9 repelling beads joined by 12 springs

Classical beads a to i move in three dimensions. Each of the springs ab, af, bc, bg, bi, cd, ch, de, ef, eh, ei, fg has the energy r²/2, and each of the 36 pairs of beads adds 1/r, r being their distance. Springs can cross. Enclose the lowest energy E₀.

Bounds are rounded outwards (lower ones down, upper ones up), the best c down, and energies in other dimensions up. Unless stated otherwise, gaps come from the printed bounds.

For any w > 0, 1/r ≥ m(w) − wr²/2 with m = (3/2)w^(1/3), and equality at w = 1/r³. Giving each pair a weight w leaves Σ m(w) plus a quadratic form in the positions, with the matrix Ω = L − L(w), where L is the springs' graph Laplacian and L(w) that of the weights. So Ω ⪰ 0 proves E₀ ≥ Σ m(w).

Equal weights. The degrees are 2, 4, 3, 2, 4, 3, 2, 2, 2, and det(λ − L) = λ(λ − 2)²(λ − 4)(λ² − 7λ + 9)(λ³ − 9λ² + 21λ − 12). Its lowest nonzero root, 0.8549, must cover the eigenvalue 9w of L(w), so w = 0.09498 (rounded down) and E₀ ≥ 24.63.

Paths. There are 12, 19, 5 pairs at graph distances D = 1, 2, 3. Try w = c/D³. By Cauchy–Schwarz a pair's r² is at most D times the sum of r² along a shortest path, so it loads each spring there by c/D², shared equally among such paths. The loads, divided by c, are
bc ef: 1 + 5/4 + (5/2)/9 = 2.5278
bi ei: 1 + 4/4 = 2
ab bg de eh: 1 + 3/4 + (5/4)/9 = 1.8889
af cd ch fg: 1 + 2/4 + (5/4)/9 = 1.6389
Loads up to 1 keep Ω ⪰ 0, so c ≈ 0.3956. The unrounded c gives m ≈ 1.1011, 0.5506, 0.3670 and E₀ ≥ 25.50. Testing Ω directly allows c = 0.541, for 28.31.

Free weights. E is convex in the Gram matrix of the beads, so its minimum in 8 dimensions is easy to find, and its unrounded distances give the best w, here rounded down.
pairs | D | r | w | m | r in 3D
ab bg de eh | 1 | 1.301 | 0.454 | 1.1529 | 1.29–1.32
af cd ch fg | 1 | 1.195 | 0.586 | 1.2552 | 1.19
bc ef | 1 | 1.563 | 0.261 | 0.9586 | 1.58
bi ei | 1 | 1.286 | 0.469 | 1.1654 | 1.27
ac cg df fh | 2 | 2.548 | 0.0604 | 0.5885 | 2.35–2.82
ae bd bh eg | 2 | 2.262 | 0.0864 | 0.6631 | 2.29–2.32
ag dh | 2 | 1.468 | 0.316 | 1.0217 | 1.40
ai di gi hi | 2 | 2.097 | 0.108 | 0.7143 | 1.79–2.37
be | 2 | 1.666 | 0.216 | 0.9000 | 1.68
bf ce | 2 | 1.447 | 0.329 | 1.0355 | 1.44
ci fi | 2 | 1.843 | 0.159 | 0.8126 | 1.82
ad ah dg gh | 3 | 3.035 | 0.0357 | 0.4939 | 2.62–3.32
cf | 3 | 2.352 | 0.0768 | 0.6376 | 2.38
Ω has the diagonal 0.318, 1.644, 0.881, 0.318, 1.644, 0.881, 0.318, 0.318, 0.312, and exact elimination finds only the positive pivots 0.318, 0.706, 0.298, 0.005, 0.02, 0.005, 0.002, 0.002. So E₀ ≥ 30.99. Weights of 14 digits (<0.01 s) give 31.01, and with the best of 150 descents in 3D,
31.01 ≤ E₀ ≤ 31.12.

Relative to the upper bound, the gap is 21% with equal weights, 18% with paths, 9.0% with the best c and 0.35% with free weights. The relaxed optimum spans 5 dimensions (numerically), with Σx² = 10.5, 1.80, 1.68, 1.08, 1.08 along its principal axes. The trial has Σx² = 11.3, 3.31, 1.92. Of the gap, from unrounded values, 0.7% is the quadratic form Ω, and the tangents lose 99.3%, led by the rows of ai (55.6%), ac (19.0%) and ad (18.1%). The best energies found in 1D (37.05) and in 2D (32.36) obey the same bound.